Stark shift of singlet FCBr at 200 kV/cm

Treat singlet FCBr as a rigid rotor with principal axes a, b and c, ignoring nuclear spin. Its calculated dipole (B3LYP/def2-TZVPPD) is 0.05 D along the a axis and 0.66 D along the b axis. With no angular momentum about the field, a state is a function of the field's direction n = (x, y, z) in the frame (a, b, c). In GHz, with its rounded rotational constants, a coupling of 0.5034 per D·kV/cm and L = −i n×∇ on the unit sphere,

H = 65.7 L_x² + 4.1 L_y² + 3.86 L_z² − 5x − 66.5y.

Bound its lowest eigenvalue E, and how well 200 kV/cm orients the dipole. All claims are about this model, not about experiment.

Bounds, including derived ones and any figure marked "at least", are rounded outwards (lower ones down, upper ones up), and the field term's minimum is rounded down. Gaps and percentages come from the printed bounds.

The field term alone gives E ≥ −66.6878. To use the kinetic energy, take Barta's bound E ≥ min Hψ/ψ with ψ = exp(k·n). The linear part of this local energy is (7.96k_x − 5)x + (69.56k_y − 66.5)y, when k_z = 0, and the rest is −65.7(n×k)_x² − 4.1(n×k)_y² − 3.86(n×k)_z². Cancelling the linear part, with k ≈ (0.628, 0.956, 0), proves E ≥ −61.7. The better choice k = (0, 0.57, 0) has

Hψ/ψ ≈ −5x − 26.85y − 1.25x² − 21.35z².

Add 21.4(x² + y² + z² − 1), which is zero, and complete the squares:

20.15(x − 0.1241)² + 21.4(y − 0.6274)² + 0.05407z² − 30.13.

Done in exact fractions, this gives E ≥ −30.2.

From above, k = (0.2, 0.8, 0) has |⟨n⟩| = coth 2|k| − 1/(2|k|) = 0.47037, with |k| = 0.82462, and energy (0.47037/0.82462)(3.98·0.2² + 34.78·0.8² − 5·0.2 − 66.5·0.8). Hence E ≤ −18.1.

For a convergent ladder, keep the spherical harmonics up to J, and within the rest replace the field term by its minimum, about −66.6878. That lowers H and leaves only shell J + 1 coupled; higher shells lie above 3.86(J + 2)(J + 3) − 66.6878. At J = 0 the coupled levels solve E = −5²/[3(−58.73 − E)] − 66.5²/[3(2.87 − E)], the rest of shell 1 lies at 3.11, and the bound is the least of all these.

J | lower | Ritz (upper) | gap/|E| | time
0 | −59 | 0 | 304% | 5 ms
1 | −47 | −17 | 155% | 4 ms
2 | −24.2 | −19.1 | 26% | 5 ms
3 | −19.402 | −19.366 | 0.19% | 6 ms
4 | −19.38098 | −19.38016 | 0.0042% | 7 ms
5 | −19.380683 | −19.380668 | 7.7×10⁻⁵% | 7 ms
6 | −19.380679 | −19.380677 | 1.0×10⁻⁵% | 10 ms

So the exponentials miss E by 56% from below and 6.6% from above, and the ladder passes them at J = 2 and J = 2. Second-order perturbation theory, −(5²/7.96 + 66.5²/69.56)/3 = −22.24, is too low by at least 2.8. Harmonic libration about the field, with quanta 22.69 and 93.36, gives half their sum less 66.6878, or −8.66, too high by at least 10. Taken alone, the dipole along a gives [−0.96304, −0.96303] and the dipole along b gives [−19.069, −19.068]; their sum is too low by at least 0.65.

E is concave in the field, and its slope against the relative field is −√(5² + 66.5²)⟨cos⟩, for the angle between dipole and field. At 198 and 202 kV/cm it is at least −19.0392 and −19.7242, against at most −19.3806 midway. So (−19.0392 + 19.3806)/0.01 ≤ √(5² + 66.5²)⟨cos⟩ ≤ (−19.3806 + 19.7242)/0.01, and for singlet FCBr ⟨cos⟩ lies in [0.5119, 0.5153]. The last Ritz state has ⟨n⟩ = (0.124, 0.506, 0), uncertified, for a dipole along (0.075, 0.997, 0). The next eigenvalue of this H, 7.96 above E without a field, lies in [−3.510287, −3.510284] by the last row's matrices, which is 15.8703 to 15.8704 above it.

Gaps and ratios use the printed bounds unless stated. Intermediate decimals and uncertified values are each rounded from full precision. The comparisons with E use the table's best bounds, which are tighter than the worked exponentials'.